Counting the bound states of the well (e^(−r) − e^(−4r))/r

In the continuum in three dimensions, H = −∇² + V(r) (ħ = 1, mass ½), with V(r) = −100(e^(−r) − e^(−4r))/r. For E = 0, −20 and −60, limit the number N(ℓ) of levels below E with angular momentum ℓ, and the total Σ(2ℓ + 1)N(ℓ).

Limits and their constants are rounded outwards to the digits shown (lower ones down, upper ones up), before being turned into whole counts. The tables' limits and the percentages come from the printed numbers.

In t = ln r, N(ℓ) counts the levels of −d²/dt² − q below −λ², where λ = ℓ + ½ and q = r²(E − V). At E = 0, q = 100r(1 − e^(−3r))e^(−r), which peaks at r ≈ 1.1. As q ≤ 35.28 ≤ 6.5², only ℓ ≤ 5 can count (Hardy). Each nodal interval needs its own share of ∫q₊^p dt, where q₊ = max(q, 0) (Bargmann for p = 1, otherwise Glaser–Martin–Grosse–Thirring):
∫q₊ dt = 75, times 1/2, gives N ≤ 37.50/λ
∫q₊² dt = 7425/4 ≈ 1856.3, times 3/16, gives N ≤ 348.1/λ³
∫q₊⁴ dt ≈ 1629300, times 945/8192, gives N ≤ 188000/λ⁷
∫√q₊ dt ≈ 18.244, times 2/π, gives N ≤ 11.62, as V is monotonic (Calogero–Cohn)
Solvable wells in t, with y ∝ r^b, give both limits. Pöschl and Teller's c + Ay/(1 + y)² has ⌈(√(A + b²/4) − 2√(λ² − c))/b − ½⌉ levels. A negative count means none. Interval arithmetic proves:
(a) Aimed at ℓ = 4, y = r/1.1 allows q ≥ −61.01 + 384y/(1 + y)², so N ≥ ⌈19.102 − 2√(λ² + 61.01)⌉.
(b) Aimed at ℓ = 0, y = (r/0.95)^(3/2) allows q ≥ −7.68 + 156y/(1 + y)², so N ≥ ⌈7.841 − 4√(λ² + 7.68)/3⌉.
(c) Aimed at ℓ = 4, y = (r/1.1)² allows q ≤ 7.72 + 112y/(1 + y)², so N ≤ ⌈4.816 − √(λ² − 7.72)⌉ for λ² > 7.72.
(d) Aimed at ℓ = 0, y = (r/0.92)² allows q ≤ 0.12 + 196y/(1 + y)², so N ≤ ⌈6.518 − √(λ² − 0.12)⌉.
The table has the three integral limits that depend on λ, which are to be rounded down, and the lettered ones, which are to be rounded up. Then come the range that all the limits prove, Calogero and Cohn's included, and the true N from a validated node count.
ℓ | p=1 | p=2 | p=4 | (a) | (b) | (c) | (d) | proved | N
0 | 75.0 | 2790 | 24100000 | 3.44 | 4.08 | none | 6.16 | 5–7 | 6
1 | 25.0 | 104 | 11100 | 3.19 | 3.63 | none | 5.06 | 4–6 | 5
2 | 15.0 | 22.3 | 309 | 2.69 | 2.86 | none | 4.05 | 3–5 | 4
3 | 10.8 | 8.12 | 29.3 | 1.98 | 1.88 | 2.69 | 3.04 | 2–3 | 3
4 | 8.34 | 3.83 | 5.04 | 1.07 | 0.79 | 1.28 | 2.04 | 2 | 2
5 | 6.82 | 2.10 | 1.24 | −0.01 | −0.38 | 0.07 | 1.03 | 0–1 | 1
The total, 91, is bracketed by 5 + 12 + 15 + 14 + 18 = 64 and 7 + 18 + 25 + 21 + 18 + 11 = 100. For ℓ ≤ 5, Bargmann alone allows 433, and all the integrals 193. Numerically, as λ rises from ½, N drops at λ ≈ 0.5487, 1.7226, 2.7679, 3.7364, 4.6513 and 5.5253. These have Σλ ≈ 18.9522 and Σλ³ ≈ 347.956, which are 51% and 99.96% of their Lieb–Thirring limits, 37.50 and 348.1.

At E = −20, q = 20r(−r + 5e^(−r) − 5e^(−4r)), which peaks at r ≈ 0.68 and vanishes at 1.32. As q ≤ 20.73 ≤ 5.5², only ℓ ≤ 4 can count. The integrals are about 30.9902, 450.67, 136880.3 and 9.9274, so N ≤ 15.496/λ, 84.51/λ³, 15800/λ⁷ and 6.32.
Morse's c + A(2y − y²) has ⌈(√A − √(λ² − c))/|b| − ½⌉ levels.
(a) Aimed at ℓ = 3, y = r/0.68 allows q ≥ −9.38 + 30(2y − y²), so N ≥ ⌈4.977 − √(λ² + 9.38)⌉.
(b) Aimed at ℓ = 0, y = (r/0.73)^(5/4) allows q ≥ −1.25 + 21(2y − y²), so N ≥ ⌈3.166 − 4√(λ² + 1.25)/5⌉.
(c) Aimed at ℓ = 3, y = (r/0.63)³ allows q ≤ 5.89 + 64y/(1 + y)², so N ≤ ⌈2.214 − 2√(λ² − 5.89)/3⌉ for λ² > 5.89.
(d) Aimed at ℓ = 0, y = (r/0.58)² allows q ≤ 0.03 + 88y/(1 + y)², so N ≤ ⌈4.217 − √(λ² − 0.03)⌉.
ℓ | p=1 | p=2 | p=4 | (a) | (b) | (c) | (d) | proved | N
0 | 30.992 | 677 | 2030000 | 1.87 | 2.18 | none | 3.75 | 3–4 | 3
1 | 10.4 | 25.1 | 925 | 1.56 | 1.66 | none | 2.73 | 2–3 | 2
2 | 6.20 | 5.41 | 25.9 | 1.02 | 0.97 | 1.82 | 1.73 | 2 | 2
3 | 4.43 | 1.98 | 2.46 | 0.32 | 0.22 | 0.54 | 0.73 | 1 | 1
4 | 3.45 | 0.93 | 0.43 | −0.47 | −0.55 | −0.31 | −0.27 | 0 | 0
The total, 26, is bracketed by 3 + 6 + 10 + 7 = 26 and 4 + 9 + 10 + 7 = 30.

At E = −60, q = 20r(−3r + 5e^(−r) − 5e^(−4r)), which peaks at r ≈ 0.42 and vanishes at 0.718. As q ≤ 9.19 ≤ 3.5², only ℓ ≤ 2 can count. The integrals are about 12.1763, 77.223, 4560.7 and 5.9919, so N ≤ 6.089/λ, 14.48/λ³, 526.2/λ⁷ and 3.82.
(a) Aimed at ℓ = 0, y = (r/0.42)^(3/2) allows q ≥ −0.32 + 9.4(2y − y²), so N ≥ ⌈1.543 − 2√(λ² + 0.32)/3⌉.
(b) Aimed at ℓ = 2, y = (r/0.4)³ allows q ≤ 2.25 + 28.4y/(1 + y)², so N ≤ ⌈1.346 − 2√(λ² − 2.25)/3⌉ for λ² > 2.25.
(c) Aimed at ℓ = 0, y = (r/0.33)^(5/2) allows q ≤ 0.13 + 44y/(1 + y)², so N ≤ ⌈2.200 − 4√(λ² − 0.13)/5⌉.
ℓ | p=1 | p=2 | p=4 | (a) | (b) | (c) | proved | N
0 | 12.2 | 116 | 67400 | 1.03 | none | 1.93 | 2 | 2
1 | 4.06 | 4.30 | 30.8 | 0.47 | none | 1.04 | 1–2 | 1
2 | 2.44 | 0.93 | 0.87 | −0.17 | 0.02 | 0.23 | 0 | 0
The total, 5, is bracketed by 2 + 3 = 5 and 2 + 6 = 8.